Delsarte–Yudin bounds for 56 particles on the sphere S⁵ with the exponential repulsion exp(−4r)

N = 56 classical particles lie on the unit sphere in ℝ⁶, and r is the chord between two. The energy E sums exp(−4r) over all 1540 pairs, and E₀ is its minimum.

Bounds are rounded outwards (lower ones down, upper ones up). Gaps come from the printed bounds, and shares of the gap are rounded so that they add up.

Write exp(−4r) as f(t), with t = x·y = 1 − r²/2. The zonal polynomials of S⁵ are P₁ = t, P₂ = (6t² − 1)/5, P₃ = (8t³ − 3t)/5, P₄ = (80t⁴ − 48t² + 3)/35, P₅ = (24t⁵ − 20t³ + 3t)/7, P₆ = (112t⁶ − 120t⁴ + 30t² − 1)/21, … By the addition theorem, each structure factor S_k = 1 + (1/28) Σ_pairs P_k(t) is a sum of squares. For h = Σ c_k P_k,
E = 1568 c₀ − 28 h(1) + Σ_pairs (f − h) + 28 Σ_(k≥1) c_k S_k,
so E₀ ≥ 1568 c₀ − 28 h(1) if h ≤ f and c₁, c₂, … ≥ 0.

Where should h touch f? The uniform moments are ⟨t^j⟩ = 0, 1/6, 0, 1/16, 0, 1/32, … If S₁ to S_m vanished, a particle's 55 partners would have Σ t^j = 56⟨t^j⟩ − 1 = −1, 25/3, −1, 5/2, −1, 3/4, … up to j = m. Rule m, the Gauss or Radau quadrature for these sums, puts w partners at each root t of a polynomial. As f's derivatives are nonnegative, its Hermite interpolant there is an h ≤ f. Each has c_k ≥ 0, and proves E₀ ≥ 28 Σ w f. The last column is the rule's own 1 + Σ w P_(m+1)(t), which no real configuration can make negative. All entries are calculated from the unrounded t and w.
m | polynomial | t (w) | f(t) | lower bound | S_(m+1)
1 | 55t + 1 | −0.018 (55) | 0.003319 | 5.11 | −10
2 | (t + 1)(81t − 11) | −1 (7.46), 0.136 (47.54) | 0.0003355, 0.005202 | 6.99 | −10
3 | 147t² + 15t − 22 | −0.441 (25.19), 0.339 (29.81) | 0.001124, 0.01007 | 9.196 | −2.6
4 | (t + 1)(88t² − 7t − 11) | −1 (1.61), −0.316 (28.82), 0.396 (24.57) | 0.0003355, 0.001519, 0.01230 | 9.704 | −1.6
5 | 232t³ + 120t² − 57t − 15 | −0.732 (6.1), −0.209 (27.28), 0.423 (21.62) | 0.0005843, 0.001992, 0.01363 | 9.8741 | 1.7
At m = 6, the rule has a root outside (−1, 1). Rule 5 has S₇ = 3.1, S₈ = 0.18, S₉ = −0.35, S₁₀ = 1.5, S₁₁ = 1.3.

For an explicit h of degree 5, round the nodes to −0.7, −0.7, −0.2, −0.2, 0.4, 0.4 (doubled where h is tangent). Calculated unrounded and shown to 7 decimals, f's divided differences are
order 0: 0.0006263, 0.0006263, 0.002036, 0.002036, 0.0125031, 0.0125031
order 1: 0.0013587, 0.0028193, 0.0052569, 0.0174451, 0.0456548
order 2: 0.0029212, 0.0048752, 0.0203137, 0.0470161
order 3: 0.0039078, 0.0140351, 0.0445039
order 4: 0.0092066, 0.0276989
order 5: 0.0168112
h = 0.0006263 + 0.0013587(t + 0.7) + 0.0029212(t + 0.7)² + 0.0039078(t + 0.7)²(t + 0.2) + 0.0092066(t + 0.7)²(t + 0.2)² + 0.0168112(t + 0.7)²(t + 0.2)²(t − 0.4)
= 0.0034404 + 0.0094125t + 0.0161157t² + 0.0266998t³ + 0.0327423t⁴ + 0.0168112t⁵
= 0.0081728 + 0.022577 P₁ + 0.0298009 P₂ + 0.0254432 P₃ + 0.0143247 P₄ + 0.0049033 P₅.
Here f − h = (t + 0.7)²(t + 0.2)²(t − 0.4)² f⁽⁶⁾(ξ)/720 ≥ 0, h(1) = 0.1052219 and E₀ ≥ 9.868.

Rule 5 violates S₉ ≥ 0. Linear programs go further, with h ≤ f proved in interval arithmetic.
degree | k > 5 held at S_k ≈ 0 | nearest shells t (w) with w ≥ 0.01, uncertified | lower bound | next S_k ≤ −0.002 (k ≤ 20) | seconds
9 | 9 | −0.344 (9.38), −0.155 (19.3), 0.426 (21.25) | 9.8826 | – | 0.04

The best of 1000 numerical descents has, numerically, 8 kinds of site, with t from −1 to 0.566. Its verified energy gives 9.8826 ≤ E₀ ≤ 9.9682. Random positions average 15.018, so the correlation energy (the amount that the upper bound saves) is 5.050. Relative to the correlation energy, the gap is 96% at degree 1, 59% at 2, 15% at 3, 5.2% at 4, 1.9% at 5 and 1.7% at 9.

Of the remaining gap of 0.0856, Σ (f − h) supplies 50.0% (all shares are uncertified, and from unrounded values). Here the trial's pairs are assigned to the relaxed optimum's nearest shell in t:
r | partners, relaxed | partners, trial | share of gap
1.071 | 21.2 | 21.25 | 29.1%
1.520 | 19.3 | 17.07 | 1.3%
1.639 | 9.38 | 12.21 | 0.8%
1.874 | 5.08 | 4.46 | 18.8%
The S_k supply 50.0%. Forbidding P_k at degree 9 adds the last column to the relative gap. A 0 means zero within the solvers' tolerance.
k | c_k | relaxed S_k | trial S_k | share of gap | loss
1 | 0.0231 | 0 | 1.6×10⁻⁶ | under 0.1% | 168%
2 | 0.0309 | 0 | 0.0012 | 1.3% | 87%
3 | 0.0271 | 0 | 0.0040 | 3.5% | 51%
4 | 0.0158 | 0 | 0.025 | 13.1% | 13%
5 | 0.00592 | 0 | 0.14 | 26.5% | 3.1%
6 | 0 | 1.8 | 2.0 | 0% | 0
7 | 0 | 2.8 | 1.9 | 0% | 0
8 | 0 | 0.23 | 0.84 | 0% | 0
9 | 0.000940 | 0 | 0.18 | 5.6% | 0.17%

No slack term can exceed the gap, so a ground state has every r ≥ 0.44 (by interval bounds on the last f − h; the trial's least is 0.931) and S₁ ≤ 0.0856/(28c₁) ≤ 0.14, or |Σx| ≤ 2.8.